Ising model on the oblique lattice, with J₁, J₂, J₃, W and h

The infinite oblique lattice consists of the integer points (x, y), with metric R² = 3x² + 2xy + 4y². Each site has a spin σ = ±1, and H = Σ J σᵢσⱼ + Σ W σᵢσⱼσₖ − Σ h σᵢ, counting each pair once, with couplings labelled by symmetry class. W acts on every image of the triangle (0,0), (1,0), (0,1) (2 per site).

class | R² | example | pairs per site
1 | 3 | (0,0) to (1,0) | 1
2 | 4 | (0,0) to (0,1) | 1
3 | 5 | (1,0) to (0,1) | 1

Bound the ground-state energy per site, E₀, for (J₁, J₂, J₃, W, h) = (−5, 1, 3, −1, 1), (12, 2, 4, −5, 3) and (5, 1, −1, −1, 1).

With spatial averages M = ⟨σ⟩, C = ⟨σᵢσⱼ⟩ and T = ⟨σᵢσⱼσₖ⟩, the energy per site is E = J₁C₁ + J₂C₂ + J₃C₃ + 2WT − hM. An inequality that holds in every state of a small cluster can be averaged over all the cluster's symmetry images. That makes it a linear constraint on these moments in any configuration, periodic or not. Below, a, b, c, … are the values on a cluster's sites, in order, and brackets give the classes of their pairs. Each step adds a constraint that the last optimum violates, and minimizes E again. The steps were picked from a wider search, with the final certificate known.

For (−5, 1, 3, −1, 1), E = −M − 5C₁ + C₂ + 3C₃ − 2T. Term by term, E ≥ −12 at the moments (M, C₁, C₂, C₃, T) = (1, 1, −1, −1, 1).
On the pair a (0,0), b (0,1) [in class 2], L₁ = ⟨(1−a)(1−b)⟩ = 1 − 2M + C₂ ≥ 0. It was −2 at the last optimum; now linear programming gives E ≥ −11 at (0, 1, −1, −1, 1).
On the triangle a (0,0), b (1,0), c (0,1) [ab in class 1; ac in 2; bc in 3; abc in T], L₂ = ⟨(1+a)(1−b)(1+c)⟩ = 1 + M − C₁ + C₂ − C₃ − T ≥ 0. It was −1; now E ≥ −32/3 at (1/3, 1, −1/3, −1, 1).
On (1,0), (0,1) [in class 3], L₃ = ⟨(1−a)(1−b)⟩ = 1 − 2M + C₃ ≥ 0. It was −2/3; now E ≥ −10 at (0, 1, 0, −1, 1).
On (0,0), (1,0), (0,1) [ab in 1; ac in 2; bc in 3], ⟨(b+c−a)²⟩ = 3 − 2C₁ − 2C₂ + 2C₃ ≥ 1, as the sum is odd, so L₄ = 1 − C₁ − C₂ + C₃ ≥ 0. It was −1; now E ≥ −9 at (0, 1, −1, −1, 0).
The certificate is E + 9 = 2L₂ + (3/2)L₃ + L₄ + 2(1 − C₁) + (5/2)(1 + C₃), in which no term is negative. From above, a search of periodic cells suggests σ = −1 only where y ≡ 0 mod 2 (2-site cell). Per cell 0 of 2, 2 of 2 and 2 of 2 pairs are antiparallel, which matches the optimum, so E₀ = −9.
Relative to the ordering energy (a uniformly random configuration’s energy minus this one’s), 9, the gap went 33%, 22%, 19%, 11%, 0, and dropping one constraint reopens it to 22% (L₂) or 11% (L₄). Dropping just L₃ costs nothing. For general couplings the multipliers are −2W on L₂, (h − 2W)/2 on L₃, −J₂ − 2W on L₄, J₂ + 4W − J₁ on (1 − C₁) and (2J₂ + 2J₃ + 2W − h)/2 on (1 + C₃). Varying h alone, the proof holds for −2 ≤ h ≤ 6. Above 6 the structure is beaten by σ = +1 everywhere, with moments (1, 1, 1, 1, 1).

For (12, 2, 4, −5, 3), E = −3M + 12C₁ + 2C₂ + 4C₃ − 10T. With L₁ to L₄, E ≥ −28 at (0, −1, −1, −1, 1).
On the sites of L₄, (a+b+c)² ≥ 1 gives L₅ = 1 + C₁ + C₂ + C₃ ≥ 0. It was −2; now E ≥ −24 at (0, −1, 1, −1, 1).
On the sites of L₂, L₆ = ⟨(1+a)(1+b)(1−c)⟩ = 1 + M + C₁ − C₂ − C₃ − T ≥ 0. It was −1; now E ≥ −145/7 at (3/7, −5/7, −1/7, −1/7, 1).
On (0,0), (1,0) [in class 1], L₇ = ⟨(1−a)(1−b)⟩ = 1 − 2M + C₁ ≥ 0. It was −4/7; now E ≥ −99/5 at (1/5, −3/5, 1/5, −3/5, 1).
On the sites of L₂, L₈ = ⟨(1−a)(1−b)(1−c)⟩ = 1 − 3M + C₁ + C₂ + C₃ − T ≥ 0. It was −8/5; now E ≥ −49/3 at (−1/3, −1/3, 1/3, −1, 1).
On the sites of L₃, L₉ = ⟨(1+a)(1+b)⟩ = 1 + 2M + C₃ ≥ 0. It was −2/3; now E ≥ −15 at (−1/3, −1/3, −1/3, −1/3, 1).
The certificate is E + 15 = 3L₅ + 5L₆ + 4L₈ + 2L₉ + (1 − T). Take σ = +1 only where x − y ≡ 0 mod 3 (3-site cell). Per cell 2 of 3, 2 of 3 and 2 of 3 pairs are antiparallel, which matches the optimum, so E₀ = −15.
Relative to the ordering energy, 15, the gap went 87%, 60%, 38%, 32%, 8.9%, 0, and dropping one constraint reopens it to 17% (L₅), 45% (L₆), 32% (L₈) or 8.9% (L₉). The simpler choice of σ = −1 only where x ≡ 0 mod 2 (2-site cell) has moments (0, −1, 1, −1, 0), so the certificate's nonzero term is 1 − T = 1, and it lies 1 above the lower bound.

For (5, 1, −1, −1, 1), E = −M + 5C₁ + C₂ − C₃ − 2T. With L₁ to L₉, E ≥ −7 at (0, −1, −1, 1, 0).
The certificate is E + 7 = (3/2)L₁ + (1/4)L₂ + L₅ + (7/4)L₆ + (5/2)(1 + C₁). Take σ = −1 only where x + y ≡ 0 mod 2 (2-site cell). Per cell 2 of 2, 2 of 2 and 0 of 2 pairs are antiparallel, which matches the optimum, so E₀ = −7.
Relative to the ordering energy, 7, dropping one constraint reopens the gap to 14% (L₆). Dropping just L₁, L₂ or L₅ costs nothing. As M = −(1/2)L₁ + (1/4)L₂ − (1/4)L₆ + (1/2)(1 + C₁), any configuration within ε of E₀ has −(1/3)ε ≤ M ≤ ε.

The searches whose results were kept took 0.2 s.